Bounds on the magnetization curve of the spin-3/2 Heisenberg antiferromagnet on the kagome lattice with centred triangles, J = (1, 1)

Spins 3/2 sit on the infinite kagome lattice with centred triangles. Its 2D cell has five sites (A1 to A3, B1, B2), and A2(0,1) is A2 shifted by (0,1) cells. Each cell's twelve bonds form two symmetry classes:
class 1, J₁ = 1: A1–A2, A1–A2(0,1), A1–A3, A1–A3(−1,1), A2–A3, A2–A3(−1,0) (making a connected net)
class 2, J₂ = 1: A1–B1, A1–B2(0,1), A2–B1, A2–B2, A3–B1, A3–B2(1,0) (spokes, making a connected net)
H = Σ J Sᵢ·Sⱼ − h Σ Sᶻᵢ counts each bond once, with ħ = 1. Bound the ground-state energy per site e at every h ≥ 0, and the field h* at which all spins become polarized.

Decimal bounds and ranges are rounded outwards (lower ends down, upper ends up). Gaps come from the rounded bounds.

Let c₁, c₂ be the mean of ⟨S·S⟩ over each class, and m that of ⟨Sᶻ⟩, which by site letter is m = (3/5)m(A) + (2/5)m(B). Then e = (6/5)c₁ + (6/5)c₂ − hm. A piece with total spin T has Tᶻ ≤ T, so any rising line under its levels, plotted against T, is an operator inequality in Tᶻ. Averaged over the piece's symmetry copies, it holds for these means in any state. S₁, S₂, … are a piece's spins as listed, and a sum of spins shares its letter with its quantum number.

The bond A1–A2 has levels −15/4, −11/4, −3/4, 9/4 at T = 0, 1, 2, 3, so c₁ ≥ max[−15/4, 2m(A) − 15/4, 4m(A) − 19/4, 6m(A) − 27/4].
The bond A1–B1 likewise gives c₂ ≥ max[−15/4, m(A) + m(B) − 15/4, 2m(A) + 2m(B) − 19/4, 3m(A) + 3m(B) − 27/4].
(a) On the tetrahedron {A1, A2, A3, B1}, T = S₁+S₂+S₃+S₄ gives S₁·S₂ + S₁·S₃ + S₁·S₄ + S₂·S₃ + S₂·S₄ + S₃·S₄ = (1/2)T(T+1) − 15/2. Its lowest level for each T is −15/2, −13/2, −9/2, −3/2, 5/2, 15/2, 27/2 at T = 0, 1, 2, 3, 4, 5, 6, and Tᶻ averages to 3m(A) + m(B). So
  3c₁ + 3c₂ ≥ max[−15/2, 3m(A) + m(B) − 15/2, 6m(A) + 2m(B) − 17/2, 9m(A) + 3m(B) − 21/2, 12m(A) + 4m(B) − 27/2, 15m(A) + 5m(B) − 35/2, 18m(A) + 6m(B) − 45/2].

Minimizing e under these, with c₁ ≤ 9/4, c₂ ≤ 9/4, |m(A)| ≤ 3/2 and |m(B)| ≤ 3/2, gives a broken line:
h | optimal c₁, c₂ | optimal m(A), m(B) | e ≥
0 to 2 | 1/4, −11/4 | −1/2, 3/2 | −3 − (3/10)h
2 to 4 | −1/12, −25/12 | −1/6, 3/2 | −13/5 − (1/2)h
4 to 6 | −1/12, −17/12 | 1/6, 3/2 | −9/5 − (7/10)h
6 to 8 | 1/4, −3/4 | 1/2, 3/2 | −3/5 − (9/10)h
8 to 10 | 7/12, 1/4 | 5/6, 3/2 | 1 − (11/10)h
10 to 12 | 5/4, 5/4 | 7/6, 3/2 | 3 − (13/10)h
above 12 | 9/4, 9/4 | 3/2, 3/2 | 27/5 − (3/2)h
As e is concave in h, and its slope is at least −3/2, only the corners need proof, each by a positive combination of the inequalities. For example:
  h = 0: e = (6/5)(c₁ + c₂) ≥ −3
  h = 6: e = (6/5)(−m(B)) + (6/5)(c₁ + c₂ − 3m(A) − m(B)) ≥ −9/5 − 21/5 = −6
  h = 12: e = (12/5)(−m(B)) + (6/5)(c₁ + c₂ − 6m(A) − 2m(B)) ≥ −18/5 − 9 = −63/5

Trial states give upper bounds. In the cone state the spins have azimuth 0° at A1, 0° at A2, 180° at A3, 180° at B1, 180° at B2 in every cell, and one polar angle θ. So e ≤ −(9/5) sin²θ + (27/5) cos²θ − (3/2)h cos θ, which is least at cos θ = (5/48)h, up to 1.
State 1 has A1 and A2 down and the rest up: c₁ = −3/4, c₂ = −3/4 and m = 3/10, so e ≤ −9/5 − (3/10)h.
State 2 has A1 down and the rest up: c₁ = −3/4, c₂ = 3/4 and m = 9/10, so e ≤ −(9/10)h.
State 3 has all spins up: c₁ = 9/4, c₂ = 9/4 and m = 3/2, so e ≤ 27/5 − (3/2)h.

The pieces are added one at a time below. Gaps are relative to 1.800, the size of the trial energy at h = 0. The last column is what the inequalities allow once e is at most the trial energy, before that is rounded.
h | e ≥ from bonds | with (a) | e ≤ | gap | m over its saturated value
0 | −9.000 | −3.000 | −1.800 (state 1) | 67% | ≤ 0.47
2 | −9.000 | −3.600 | −2.400 (state 1) | 67% | ≤ 0.60
4 | −9.400 | −4.600 | −3.600 (state 2) | 56% | 0.10 to 0.70
6 | −10.200 | −6.000 | −5.400 (state 2) | 33% | 0.30 to 0.77
8 | −11.400 | −7.800 | −7.200 (state 2) | 33% | 0.43 to 0.90
10 | −13.200 | −10.000 | −9.600 (state 3) | 22% | 0.60 to 1.00

Above h = 12 the lower bound equals the polarized state's energy, so h* ≤ 12. The cone is lower than that state up to h = 48/5. Small tilts εu, with u = 1, 0, −1, 0, 0 on A1, A2, A3, B1, B2, do better. As Σ(uᵢ − uⱼ)² is 12 and 4 by class, they change a cell's energy by ε²/2 times hΣSᵢuᵢ² − ΣJSᵢSⱼ(uᵢ − uⱼ)² = 3h − 36, which is negative for h < 12. So h* = 12 exactly.